Ising model on the triangles-in-kagome lattice, with J₁, J₁′, J₂ and J₃

The infinite triangles-in-kagome lattice has sites (2,0), (0,2), (2,2) of type A and (−1,−1), (2,−1), (1,1), (2,1), (−1,2), (1,2) of type B, repeated with periods (4,0) and (0,4), with metric R² = x² + xy + y². Each site has a spin σ = ±1, and H = Σ J σᵢσⱼ, counting each pair once, with couplings labelled by symmetry class.

class | R² | example | pairs per site
1 | 1 | (2,0) to (1,1), A–B | 4/3
1′ | 1 | (1,1) to (2,1), B–B | 2/3
2 | 3 | (2,0) to (1,2), A–B | 2/3
3 | 4 | (2,0) to (0,2), A–A | 2/3

Bound the ground-state energy per site, E₀, for (J₁, J₁′, J₂, J₃) = (4, 3, 1, 4), (6, −4, −3, 6), (3, 2, 2, 1) and (5, 3, −1, 2).

With spatial averages C = ⟨σᵢσⱼ⟩, the energy per site is E = (4/3)J₁C₁ + (2/3)J₁′C₁′ + (2/3)J₂C₂ + (2/3)J₃C₃. An inequality that holds in every state of a small cluster can be averaged over all the cluster's symmetry images. That makes it a linear constraint on these moments in any configuration, periodic or not. Below, a, b, c, … are the values on a cluster's sites, in order, and brackets give the classes of their pairs. Each step adds a constraint that the last optimum violates, and minimizes E again. The steps were picked from a wider search, with the final certificate known.

For (4, 3, 1, 4), E = (16/3)C₁ + 2C₁′ + (2/3)C₂ + (8/3)C₃. Term by term, E ≥ −32/3 at the moments (C₁, C₁′, C₂, C₃) = (−1, −1, −1, −1).
On the straight row a (2,0), b (1,1), c (0,2) [ab, bc in class 1; ac in 3], ⟨(a+b+c)²⟩ = 3 + 4C₁ + 2C₃ ≥ 1, as the sum is odd, so L₁ = 1 + 2C₁ + C₃ ≥ 0. It was −2 at the last optimum; now linear programming gives E ≥ −16/3 at (−1, −1, −1, 1).
On the equilateral triangle a (2,0), b (1,1), c (2,1) [ab, ac in 1; bc in 1′], (a+b+c)² ≥ 1 gives L₂ = 1 + 2C₁ + C₁′ ≥ 0. It was −2, but (0, −1, −1, −1) still reaches −16/3.
On (2,0), (0,2), (2,2) [all pairs in class 3], (a+b+c)² ≥ 1 gives L₃ = 1 + 3C₃ ≥ 0. It was −2; now E ≥ −4 at (−1/3, −1/3, −1, −1/3).
On (2,0), (2,1), (0,2) [ab in 1; bc in 2; ac in 3], (a+b+c)² ≥ 1 gives L₄ = 1 + C₁ + C₂ + C₃ ≥ 0. It was −2/3; now E ≥ −32/9 at (−1/3, −1/3, −1/3, −1/3).
On a (2,0), b (1,1), c (2,1), d (0,2), e (1,2) [ab, ac, bd, de in 1; bc, be, ce in 1′; ae, cd in 2; ad in 3], ⟨(a+b+c+d+e)²⟩ = 5 + 8C₁ + 6C₁′ + 4C₂ + 2C₃ ≥ 1, so L₅ = 2 + 4C₁ + 3C₁′ + 2C₂ + C₃ ≥ 0. It was −4/3; now E ≥ −28/9 at (−1/3, −1/3, 1/3, −1/3).
The certificate is E + 28/9 = L₁ + L₂ + (4/9)L₃ + (1/3)L₅, in which no term is negative. From above, a search of periodic cells suggests σ = +1 only at (2,1), (0,2), (2,2), (2,3), with periods (4,0), (0,4) (9-site cell). Per cell 8 of 12, 4 of 6, 2 of 6 and 4 of 6 pairs are antiparallel, which matches the optimum, so E₀ = −28/9.
Relative to the ordering energy (a uniformly random configuration’s energy minus this one’s), 28/9, the gap went 243%, 71%, 71%, 29%, 14%, 0, and dropping one constraint reopens it to 29% (L₁), 14% (L₂), 29% (L₃) or 14% (L₅). For general couplings the multipliers are (2J₁ − 2J₁′ + J₂)/3 on L₁, (2J₁′ − 3J₂)/3 on L₂, (2J₁′ + 2J₃ − 2J₁ − 2J₂)/9 on L₃ and J₂/3 on L₅. Varying J₁′ alone, the proof holds for 3/2 ≤ J₁′ ≤ 9/2.

For (6, −4, −3, 6), E = 8C₁ − (8/3)C₁′ − 2C₂ + 4C₃. With L₁ to L₅, E ≥ −26/3 at (−1, 1, 1, 1).
On (2,0), (1,1), (1,2) [ab in 1; bc in 1′; ac in 2], (a+b−c)² ≥ 1 gives L₆ = 1 + C₁ − C₁′ − C₂ ≥ 0. It was −2; now E ≥ −6 at (−1/3, 1, −1/3, −1/3).
The certificate is E + 6 = 3L₁ + (1/3)L₃ + 2L₆ + (2/3)(1 − C₁′). Take σ = +1 only where x − y ≡ 2 mod 4 (9-site cell). Per cell 8 of 12, 0 of 6, 4 of 6 and 4 of 6 pairs are antiparallel, which matches the optimum, so E₀ = −6.
Relative to the ordering energy, 6, the gap went 44%, 0, and dropping one constraint reopens it to 26% (L₁), 11% (L₃) or 44% (L₆). As C₂ = −1/3 + (1/2)L₁ − (1/6)L₃ − L₆ + (1 − C₁′), any configuration within ε of E₀ has −1/3 − (1/2)ε ≤ C₂ ≤ −1/3 + (3/2)ε.

For (3, 2, 2, 1), E = 4C₁ + (4/3)C₁′ + (4/3)C₂ + (2/3)C₃. With L₁ to L₆, E ≥ −10/3 at (−1, 1, −1, 1).
The certificate is E + 10/3 = (2/9)L₁ + (4/9)L₅ + (16/9)(1 + C₁) + (4/9)(1 + C₂). Take σ = +1 on type A and σ = −1 on type B. Per cell 12 of 12, 0 of 6, 6 of 6 and 0 of 6 pairs are antiparallel, which matches the optimum, so E₀ = −10/3.
For general couplings the multipliers are (6J₃ − 2J₁′)/9 on L₁, 2J₁′/9 on L₅, (12J₁ − 4J₁′ − 12J₃)/9 on (1 + C₁) and (6J₂ − 4J₁′)/9 on (1 + C₂). Varying J₁′ alone, the proof holds for 0 ≤ J₁′ ≤ 3.

For (5, 3, −1, 2), E = (20/3)C₁ + 2C₁′ − (2/3)C₂ + (4/3)C₃. With L₁ to L₆, E ≥ −4 at (−1/3, −1/3, 1, −1/3).
The certificate is E + 4 = (4/3)L₁ + 2L₂ + (2/3)(1 − C₂). Take σ = +1 only where 2x + y ≡ 0 mod 4 (9-site cell). Per cell 8 of 12, 4 of 6, 0 of 6 and 4 of 6 pairs are antiparallel, which matches the optimum, so E₀ = −4.
Relative to the ordering energy, 4, dropping one constraint reopens the gap to 5.6% (L₁) or 40% (L₂). For general couplings the multipliers are 2J₃/3 on L₁, (4J₁ + 2J₁′ − 4J₃)/9 on L₂, (4J₁ − 4J₁′ − 4J₃)/9 on L₆ and (4J₁′ + 4J₃ − 4J₁ − 6J₂)/9 on (1 − C₂). Varying J₂ alone, the proof holds for J₂ ≤ 0. Above 0 the structure is beaten by σ = +1 on type A and σ = −1 on type B, with moments (−1, 1, −1, 1).

The searches whose results were kept took 0.02 s, with candidate clusters and inequalities already listed.